Temple and Schur bounds for Cu₄ as a square with coupled diagonals

All 4 sites are Cu²⁺ (s = 1/2). H = Σ J Sᵢ·Sⱼ over 6 bonds (model values, cm⁻¹):
J = 100 on 1–3
J = 80 on 2–4
J = 70 on 1–2
J = 60 on 1–4, 3–4
J = 40 on 2–3
Bound E(S), the lowest energy of total spin S, and find the ground state's spin.

Bounds are rounded outwards (lower ones down, upper ones up), and the terms of Schur's sum are rounded up. Errors and differences come from the printed numbers.

With S(…) summing spins, H is H₀ = 100 S₁·S₃ + 80 S₂·S₄ + 60 S(1,3)·S(2,4) plus V = 10 S₁·S₂ − 20 S₂·S₃. If S(1,3) and S(2,4) have spins a and b, H₀ has Kambe's levels ε = 20 a(a+1) + 10 b(b+1) + 30 S(S+1) − 135. Piece by piece,
  10 S₁·S₂ ≥ −10×(1/2)×(1/2 + 1) = −7.5
  −20 S₂·S₃ ≥ −20×(1/2)×(1/2) = −5
So V ≥ −7.5 − 5 = −12.5.

By Weyl, a sector's nth level is at least its nth ε − 12.5; ρ is this bound for n = 2. Its first Kambe state has ⟨H⟩ = η ≥ E, where each bond of V adds J × projection factors × the dot product of the groups it joins. V's squared elements w to other states follow from 6j symbols, and only nonzero ones are listed. Temple gives E ≥ η − Σw/(ρ − η) if η < ρ. The Schur complement gives E ≥ L if L < ρ and Σ w/(ε − 12.5 − L) ≤ η − L.

S = 1, 3 multiplets: (a, b) = (0, 1) at ε = −55, (1, 0) at −35, (1, 1) at −15.
  η = −55 + 0 + 0 = −55, and ρ = −47.5.
  To (1, 0) at −35: w = (10 + 20)²×1/16 = 56.25
  To (1, 1) at −15: w = (10 + 20)²×1/8 = 112.5
  Temple: E ≥ −55 − 168.75/7.5 ≥ −77.50, worse than Weyl's −67.5.
  Schur: L = −62.11 works, as 56.25/14.61 + 112.5/34.61 ≤ 3.851 + 3.251 = 7.102 ≤ 7.11.

S = 0, 2 multiplets: (a, b) = (0, 0) at ε = −135, (1, 1) at −75.
  η = −135 + 0 + 0 = −135, and ρ = −87.5.
  To (1, 1) at −75: w = (10 + 20)²×3/16 = 168.75
  Temple: E ≥ −135 − 168.75/47.5 ≥ −138.56.
  Schur: L = −138.33 works, as 168.75/50.83 ≤ 3.32 ≤ 3.33.

Diagonalization certifies −59.275 ≤ E(1) ≤ −59.274. Errors from that upper end, relative to η − E ≈ −55 + 59.274 = 4.274, with Schur and Ritz keeping the lowest Kambe states exactly:
  Weyl: ≥ −67.5 (192%)
  Temple: ≥ −77.50 (426%)
  1 state: ≥ −62.11 (66%), ≤ −55 (100%)
  2 states: ≥ −60.09 (19%), ≤ −57.49 (42%)
Second-order perturbation theory, −55 − 56.25/20 − 112.5/40 ≈ −60.63, is too low by 32% of η − E.

For other spins Weyl gives E(2) ≥ 92.5 from (1, 1). So S = 0 is lowest, by between −59.275 + 135 = 75.725 and −59.274 + 138.33 = 79.056 cm⁻¹.